Consistent marginals for the spin-1 Heisenberg chain with three-site exchange

Each site n ∈ ℤ has a spin Sₙ of length 1 (ħ = 1), and

H = Σₙ [Sₙ·Sₙ₊₁ + 0.05 {Sₙ·Sₙ₊₁, Sₙ₊₁·Sₙ₊₂}],

where braces are an anticommutator. Bound the ground-state energy per site, e, by requiring a cluster's density matrix to look translation invariant.

Gaps and percentages come from the printed, rounded numbers.

On S₁…S₅, sharing each term equally among its copies gives

K = (1/4) (S₁·S₂ + S₂·S₃ + S₃·S₄ + S₄·S₅) + (1/60) ({S₁·S₂, S₂·S₃} + {S₂·S₃, S₃·S₄} + {S₃·S₄, S₄·S₅}),

whose translates add up to H. The lowest sectors of K begin at −1.154 for total spin 0 (6 multiplets), −1.3024 for 1 (15) and −1.007 for 2 (15). So e ≥ −1.3024 (bounds are verified and rounded outwards). Averaged over translations, the true state has the same reduced density matrix (marginal) on S₁…S₄ and S₂…S₅, and minimizing ⟨K⟩ under that condition raises the bound to −1.2686. To see what matters, each row below requires one more operator to have the same mean on all its copies in the cluster. Each was picked for its gain and simplicity, from up to 13 tried at that step.

operator | copies' means in the previous optimal density matrix | e ≥ | part of the full gain so far
Sₙ·Sₙ₊₁ | −1.67, −1.23, −1.23, −1.67 | −1.2690 | 99%

The multipliers of these conditions add terms that cancel between translates. Rounded, they give the certificate

K′ = (1/6) S₁·S₂ + (1/3) S₂·S₃ + (1/3) S₃·S₄ + (1/6) S₄·S₅ + (1/60) {S₁·S₂, S₂·S₃} + (1/60) {S₂·S₃, S₃·S₄} + (1/60) {S₃·S₄, S₄·S₅}.

The lowest sectors of K′ begin at −1.185 for total spin 0, −1.2690 for 1 and −1.077 for 2. So e ≥ −1.2690. The full −1.2686 uses all the conditions, in a separate certificate.

Matrix-product states of bond dimension χ give e ≤ −1.184 (χ = 2), −1.215 (χ = 4), −1.234 (χ = 8) and −1.235 (χ = 16 to 32). The best product state found has −0.900, so the correlation energy is about 0.335. The table's three lower bounds impose no condition, equal means for the terms of H, and equal marginals. The gap from the third to −1.235 is given relative to the correlation energy.

cluster | states | no condition | terms of H | marginals | gap | time
S₁S₂S₃ | 27 | −1.322 | −1.322 | −1.322 | 26% | 0.05 s
S₁…S₄ | 81 | −1.409 | −1.322 | −1.322 | 26% | 0.08 s
S₁…S₅ | 243 | −1.3024 | −1.269 | −1.2686 | 10% | 0.1 s
S₁…S₆ | 729 | −1.326 | −1.269 | −1.2686 | 10% | 0.2 s
S₁…S₇ | 2187 | −1.284 | −1.253 | −1.252 | 5.1% | 4 s

Hence −1.252 ≤ e ≤ −1.235. The lower bound comes from the marginals on S₁…S₇, by a separate certificate that is not printed. On S₁…S₇, operators outside H close 6% of the gap left at −1.253.

uncertified mean | optimum on 5 spins | on 7 | trial state
Sₙ·Sₙ₊₁ | −1.430 | −1.411 | −1.396
{Sₙ·Sₙ₊₁, Sₙ₊₁·Sₙ₊₂} | 3.234 | 3.186 | 3.207

The optimum has entropy 1.58 bits on S₁…S₅ but 2.01 on S₁…S₄, a drop that no translation-invariant state can have. On S₁…S₇ the drop is 0.46 bits.

With coefficient g on O = {Sₙ·Sₙ₊₁, Sₙ₊₁·Sₙ₊₂}, equal marginals within S₁…S₆ and freshly optimized trial states with χ ≤ 16 give:

g | e ≥ | e ≤ | product state | gap | ⟨O⟩ at the optimum | in the trial state
0.025 | −1.352 | −1.317 | −0.950 | 9.5% | 3.362 | 3.326
0.05 | −1.2686 | −1.235 | −0.900 | 10% | 3.233 | 3.210
0.075 | −1.191 | −1.157 | −0.850 | 11% | 3.027 | 3.009
0.1 | −1.119 | −1.086 | −0.800 | 12% | 2.681 | 2.577
0.15 | −1.016 | −1.004 | −0.700 | 3.9% | 1.251 | 0.601